A band-filling lower bound for the Hubbard model on the simple cubic lattice at n = 3/4

Spin-½ electrons move on an infinite three-dimensional lattice. The bond vectors, in the lattice basis, are (1,0,0), (0,1,0), (0,0,1). Each site has six bonds.

  H = −Σ_bonds t T_ij + Σ_sites U d_i,

with T_ij = Σ_σ (c†_iσ c_jσ + h.c.), n_i = n_i↑ + n_i↓ and d_i = n_i↑ n_i↓. Here t = 1 and U = 10. There are n = 3/4 electrons per site, and e is the ground-state energy per site. How well does Pauli's principle for the Hubbard operators bound e?

Bounds are rounded outwards (lower ones down, upper ones up). Gaps and percentages come from the printed numbers.

All sites are equivalent, so a ground state averaged over lattice symmetries and spin rotations has ⟨n_iσ⟩ = 3/8. Split c_σ into ξ_σ = c_σ(1 − n_−σ) and η_σ = c_σ n_−σ. Their mean anticommutators are 5/8 and 3/8, with no cross term. On a site Σ_σ η†η = 2d and ξ†η = 0, so for any μ and λ, H − μN is a quadratic form in (ξ, η). Each level ε of the hopping matrix gives it the block [[ε − μ, ε − λ], [ε − λ, ε − μ + 5]]. Since 0 ≤ A†A ≤ {A, A†} for any sum A of these operators, the matching block of occupations lies between 0 and diag(5/8, 3/8). Its least energy f is the sum of the negative eigenvalues of that diagonal matrix times the form's block. They solve E² − τE + D = 0, with τ the product's trace and D its determinant. With both spins,
  e ≥ 0.75μ + 2 avg f(ε),
where avg is the mean over the levels.

The band is ε = −2 cos k₁ − 2 cos k₂ − 2 cos k₃. Let w sum the products of t over the walks of j steps from the origin to each site. By j:
    1: 1 on (−1,0,0), (0,−1,0), (0,0,−1), (0,0,1), (0,1,0), (1,0,0). Σw² = 6.
    2: 6 on (0,0,0); 2 on (−1,−1,0), (−1,0,−1), (−1,0,1), (−1,1,0), (0,−1,−1), (0,−1,1), (0,1,−1), (0,1,1), (1,−1,0), (1,0,−1), (1,0,1), (1,1,0); 1 on (−2,0,0), (0,−2,0), (0,0,−2), (0,0,2), (0,2,0), (2,0,0). Σw² = 90.
    3: 15 on 6 sites; 6 on 8 sites; 3 on 24 sites; 1 on 6 sites. Σw² = 1860.
    4: 90 on (0,0,0); 48 on 12 sites; 28 on 6 sites; 12 on 24 sites; 6 on 12 sites; 4 on 24 sites; 1 on 6 sites. Σw² = 44730.
    5: 310 on 6 sites; 180 on 8 sites; 110 on 24 sites; 45 on 6 sites; 30 on 24 sites; 20 on 24 sites; 10 on 24 sites; 5 on 24 sites; 1 on 6 sites. Σw² = 1172556.
    6: 1860 on (0,0,0); 1200 on 12 sites; 795 on 6 sites; 480 on 24 sites; 300 on 12 sites; 210 on 24 sites; 90 on 8 sites; 66 on 6 sites; 60 on 48 sites; 30 on 24 sites; 20 on 12 sites; 15 on 24 sites; 6 on 24 sites; 1 on 6 sites. Σw² = 32496156.
The moment M_j = avg ε^j is (−1)^j w at the start, and M_2j = Σw². So M_2 = 6, M_4 = 90, M_6 = 1860 and M_8 = 44730, and odd ones vanish.

A site's |t| add up to 6, so x = ε/6 lies in [−1, 1], and any polynomial p(x) ≤ f there gives a bound. It suffices that p ≤ 0, p ≤ τ and p² − τp + D ≥ 0, which exact root isolation confirms. The mean of x^j is M_j/6^j, shown rounded where it is long.
  μ = 0.3, λ = −1.3: τ = ε + 1.575, D = 0.421875ε − 93/128, p = −3.054x² + 2.243x − 0.412, and 0.225 + 2(−0.412 − 3.054 × 1/6) gives e ≥ −1.6170.
  μ = 0.2, λ = −1.4: τ = ε + 1.675, D = 0.421875ε − 0.684375, p = 1.239x⁴ + 0.405x³ − 3.373x² + 2.081x − 0.353, and 0.15 + 2(−0.353 − 3.373 × 1/6 + 1.239 × 5/72) gives e ≥ −1.5083.
  μ = 0.1, λ = −1.4: τ = ε + 1.775, D = 0.46875ε − 147/256, p = −1.48x⁶ − 0.552x⁵ + 3.081x⁴ + 1.054x³ − 3.877x² + 1.91x − 0.28, and 0.075 + 2(−0.28 − 3.877 × 1/6 + 3.081 × 5/72 − 1.48 × 0.039866) gives e ≥ −1.4675.
For the last, with each entry rounded from its exact value:
ε | τ | D | roots | f | p
−6 | −4.225 | −3.387 | −4.914, 0.689 | −4.914 | −4.968
−4.5 | −2.725 | −2.684 | −3.493, 0.768 | −3.493 | −3.496
−3 | −1.225 | −1.980 | −2.147, 0.922 | −2.147 | −2.149
−1.5 | 0.275 | −1.277 | −1.001, 1.276 | −1.001 | −1.004
0 | 1.775 | −0.574 | −0.279, 2.054 | −0.279 | −0.280
1.5 | 3.275 | 0.129 | 0.040, 3.235 | 0 | −0.017
3 | 4.775 | 0.832 | 0.181, 4.594 | 0 | −0.010
4.5 | 6.275 | 1.535 | 0.255, 6.020 | 0 | −0.003
6 | 7.775 | 2.238 | 0.299, 7.476 | 0 | −0.144

Upper bounds come from trial states. Uncorrelated sites, filled at random so as to minimize just the on-site terms, have energy 0. A Hartree–Fock state (local spins up to 0.34, a net spin of 0.04 per site) gives e ≤ −0.8588. Separate rods holding 2/3 of the bonds, in matrix-product states of bond dimension 120, give e ≤ −0.8688. A gap is the distance from a lower bound to −0.8688, relative to the energy 0.8688 gained over the uncorrelated sites.

Higher degrees use longer walks:
highest degree allowed | μ | λ | lower bound | gap | seconds
2 | 0.3 | −1.3 | −1.6170 | 86% | 0.1
4 | 0.2 | −1.4 | −1.5083 | 74% | 0.1
6 | 0.1 | −1.4 | −1.4675 | 69% | 0.1
8 | 0.07 | −1.36 | −1.4624 | 68% | 0.1
12 | 0.07 | −1.32 | −1.4595 | 68% | 0.2
16 | 0.06 | −1.32 | −1.4560 | 68% | 0.3
24 | 0.05 | −1.31 | −1.4525 | 67% | 0.6

Bounding the two parts of H separately gives −1.9156 for the free band (at degree 24) and 0 for the on-site term, a gap of 120%. The table's last row closes 44% of that. With λ = μ, so that no multiple of ξ†η = 0 is added to H − μ Σ c†c, degree 24 gives −1.6450 in place of −1.4525.

Anderson's bound instead spreads one cell of H − μN over equivalent terms of an operator h on the sites 001 010 011 012 021 111, numbered from 1, and takes its lowest level over all particle numbers. Sites are named by position, so 100 is the site at (1,0,0). The best weights, at μ = 1.35, round to
  h = −3(T_13 + T_23 + T_34 + T_35 + T_36)/5 + 2.72(d_1 + d_2 + d_4 + d_5 + d_6)/5 + 7.28 d_3 − 0.27(n_1 + n_2 + n_4 + n_5 + n_6)/5 − 1.08 n_3.
With 0, 1, 2, … electrons the lowest levels are about 0.00, −2.00, −2.853, −2.860, −2.871, −2.871, −2.822, −2.38, −1.92, −1.46, −1.00, 0.80, 7.30. The proved minimum gives e ≥ −2.8713 + 1.35 × 0.75 = −1.8588.
Below, U varies, and new upper bounds are from mean-field states.
U | separate parts | degree 24 | cluster | upper bound
2.5 | −1.9156 | −1.6765 | −2.3058 | −1.5419
5 | −1.9156 | −1.5634 | −2.1111 | −1.1931
10 | −1.9156 | −1.4525 | −1.8588 | −0.8688
20 | −1.9156 | −1.3620 | −1.6224 | −0.7826
40 | −1.9156 | −1.3002 | −1.4549 | −0.7826
The cluster never beats the degree-24 bound here.

Result: −1.4525 ≤ e ≤ −0.8688, a gap of 67%. The lower bound comes from band filling at degree 24, by a separate certificate that is not shown. The best mean-field energy found, −0.8588, is too high by 0.0100 to 0.5937.